A sum of squares for the transverse-field Ising model on an open chain of six sites

Each site has a spin ½ with Pauli matrices X, Y, Z, and a string is a product of these. Enclose the lowest eigenvalue E₀ of
  (a) H = −3Z₁Z₂ − 3Z₂Z₃ − Z₃Z₄ − 3Z₄Z₅ − 3Z₅Z₆ − 2X₁ − 5X₂ − 2X₃ − 2X₄ − 5X₅ − 2X₆
  (b) H = −Z₁Z₂ − Z₂Z₃ − 3Z₃Z₄ − Z₄Z₅ − Z₅Z₆ − 2X₁ − 3X₂ − 2X₃ − 2X₄ − 3X₅ − 2X₆

Bounds are rounded outwards (lower ones down, upper ones up). Unless stated otherwise, percentages come from the rounded numbers as printed.

(a) Giving each term its own lowest eigenvalue, E₀ ≥ −31. The aim is to write the energy as a constant plus squares A†A, whose means cannot be negative. H is unchanged by the site permutation (1 6)(2 5)(3 4). Average the ground state over the group that this generates, and write ≃ between operators that then have equal means. Then H ≃ −6Z₁Z₂ − 6Z₂Z₃ − Z₃Z₄ − 4X₁ − 10X₂ − 4X₃. In A†A, two strings with real coefficients leave a cross term only if they commute, and a relative factor i reverses that. Take
  A₁ = 10 − 5Z₄Z₅ − 10X₅ − 3iZ₅Y₆ − Z₃Z₅
    A₁†A₁ = 235 − 100Z₄Z₅ − 200X₅ − 20Z₃Z₅ + 10Z₃Z₄ + 60Y₅Y₆ ≃ 235 − 100Z₂Z₃ − 200X₂ − 20Z₂Z₄ + 10Z₃Z₄ + 60Y₁Y₂
  A₂ = 4 − 2Z₂Z₃ − Z₃Z₄ − 3X₃
    A₂² = 30 − 16Z₂Z₃ − 8Z₃Z₄ − 24X₃ + 4Z₂Z₄
  A₃ = 10Z₁ − 9Z₂ − 6iY₁ + 5iY₂
    A₃†A₃ = 242 − 180Z₁Z₂ − 120X₁ − 90X₂ − 60Y₁Y₂
Let W = A₁†A₁ + 5A₂² + A₃†A₃, and compare it with the energy term by term:
operator | coefficient in W | in 30H
Z₁Z₂ | −180 | −180
Z₂Z₃ | −100 + 5·(−16) = −180 | −180
Z₃Z₄ | 10 + 5·(−8) = −30 | −30
X₁ | −120 | −120
X₂ | −200 − 90 = −290 | −300
X₃ | 5·(−24) = −120 | −120
Z₂Z₄ | −20 + 5·4 = 0 | 0
Y₁Y₂ | 60 − 60 = 0 | 0
1 | 235 + 5·30 + 242 = 627 | 0
So 30H ≃ W − 627 − 10X₂. As ⟨W⟩ ≥ 0 and no string's mean exceeds 1 in size, E₀ ≥ (−627 − 10)/30 = −637/30 ≥ −21.2334.

For an upper bound, take these blocks side by side (unnormalized, with Z = 1 on ↑):
  2|↑↑↑⟩ + |↑↑↓⟩ + |↑↓↑⟩ + |↑↓↓⟩ + |↓↑↑⟩ + |↓↑↓⟩ + |↓↓↑⟩ + 2|↓↓↓⟩ on sites 1, 2 and 3, with ⟨X₁⟩ = ⟨X₂⟩ = ⟨X₃⟩ = 6/7, ⟨Z₃⟩ = 0, ⟨Z₁Z₂⟩ = ⟨Z₂Z₃⟩ = 3/7
  2|↑↑↑⟩ + |↑↑↓⟩ + |↑↓↑⟩ + |↑↓↓⟩ + |↓↑↑⟩ + |↓↑↓⟩ + |↓↓↑⟩ + 2|↓↓↓⟩ on sites 4, 5 and 6, with ⟨X₄⟩ = ⟨X₅⟩ = ⟨X₆⟩ = 6/7, ⟨Z₄⟩ = 0, ⟨Z₄Z₅⟩ = ⟨Z₅Z₆⟩ = 3/7
A term's mean is the product of its parts' means in the blocks. This gives ⟨H⟩ = −3·(3/7) − 3·(3/7) − 3·(3/7) − 3·(3/7) − 2·(6/7) − 5·(6/7) − 2·(6/7) − 2·(6/7) − 5·(6/7) − 2·(6/7) = −144/7 ≤ −20.5714.

Hence −21.2334 ≤ E₀ ≤ −20.5714, a gap of 3.2% of the trial energy's depth below the spectrum's mean (at 0). Numerically (uncertified) E₀ ≈ −20.8409, so the lower bound has 59% of the slack. Of the unrounded lower bound's slack in the ground state, in shares rounded to add up, the squares in turn hold 36%, 36%, 12%, and the leftover terms 16%.

(b) Term by term, E₀ ≥ −21. Average as before. Then H ≃ −2Z₁Z₂ − 2Z₂Z₃ − 3Z₃Z₄ − 4X₁ − 6X₂ − 4X₃. Take
  A₁ = 10 − 3Z₅Z₆ − 10X₆ − Z₄Z₆
    A₁² = 210 − 60Z₅Z₆ − 200X₆ − 20Z₄Z₆ + 6Z₄Z₅ ≃ 210 − 60Z₁Z₂ − 200X₁ − 20Z₁Z₃ + 6Z₂Z₃
  A₂ = 6 − 2Z₄Z₅ − Z₅Z₆ − 6X₅
    A₂² = 77 − 24Z₄Z₅ − 12Z₅Z₆ − 72X₅ + 4Z₄Z₆ ≃ 77 − 24Z₂Z₃ − 12Z₁Z₂ − 72X₂ + 4Z₁Z₃
  A₃ = 3Z₃ − 5Z₄ + 4iY₄
    A₃†A₃ = 50 − 30Z₃Z₄ − 40X₄ ≃ 50 − 30Z₃Z₄ − 40X₃
Let W = A₁² + 5A₂² + 6A₃†A₃:
operator | in W | in 60H
Z₁Z₂ | −60 + 5·(−12) = −120 | −120
Z₂Z₃ | 6 + 5·(−24) = −114 | −120
Z₃Z₄ | 6·(−30) = −180 | −180
X₁ | −200 | −240
X₂ | 5·(−72) = −360 | −360
X₃ | 6·(−40) = −240 | −240
Z₁Z₃ | −20 + 5·4 = 0 | 0
1 | 210 + 5·77 + 6·50 = 895 | 0
So 60H ≃ W − 895 − 6Z₂Z₃ − 40X₁. Thus E₀ ≥ (−895 − 6 − 40)/60 = −941/60 ≥ −15.6834.

For an upper bound, take these blocks side by side:
  5|↑↑⟩ + 4|↑↓⟩ + 4|↓↑⟩ + 5|↓↓⟩ on sites 1 and 2, with ⟨X₁⟩ = ⟨X₂⟩ = 40/41, ⟨Z₂⟩ = 0, ⟨Z₁Z₂⟩ = 9/41
  2|↑↑⟩ + |↑↓⟩ + |↓↑⟩ + 2|↓↓⟩ on sites 3 and 4, with ⟨X₃⟩ = ⟨X₄⟩ = 4/5, ⟨Z₃⟩ = ⟨Z₄⟩ = 0, ⟨Z₃Z₄⟩ = 3/5
  5|↑↑⟩ + 4|↑↓⟩ + 4|↓↑⟩ + 5|↓↓⟩ on sites 5 and 6, with ⟨X₅⟩ = ⟨X₆⟩ = 40/41, ⟨Z₅⟩ = 0, ⟨Z₅Z₆⟩ = 9/41
This gives ⟨H⟩ = −9/41 − 3·(3/5) − 9/41 − 2·(40/41) − 3·(40/41) − 2·(4/5) − 2·(4/5) − 3·(40/41) − 2·(40/41) = −623/41 ≤ −15.1951.

Hence −15.6834 ≤ E₀ ≤ −15.1951, a gap of 3.2% of the trial energy's depth below the spectrum's mean (at 0). Numerically E₀ ≈ −15.4332, so the lower bound has 51% of the slack. The squares hold 12%, 23%, 28%, and the leftover terms 37%.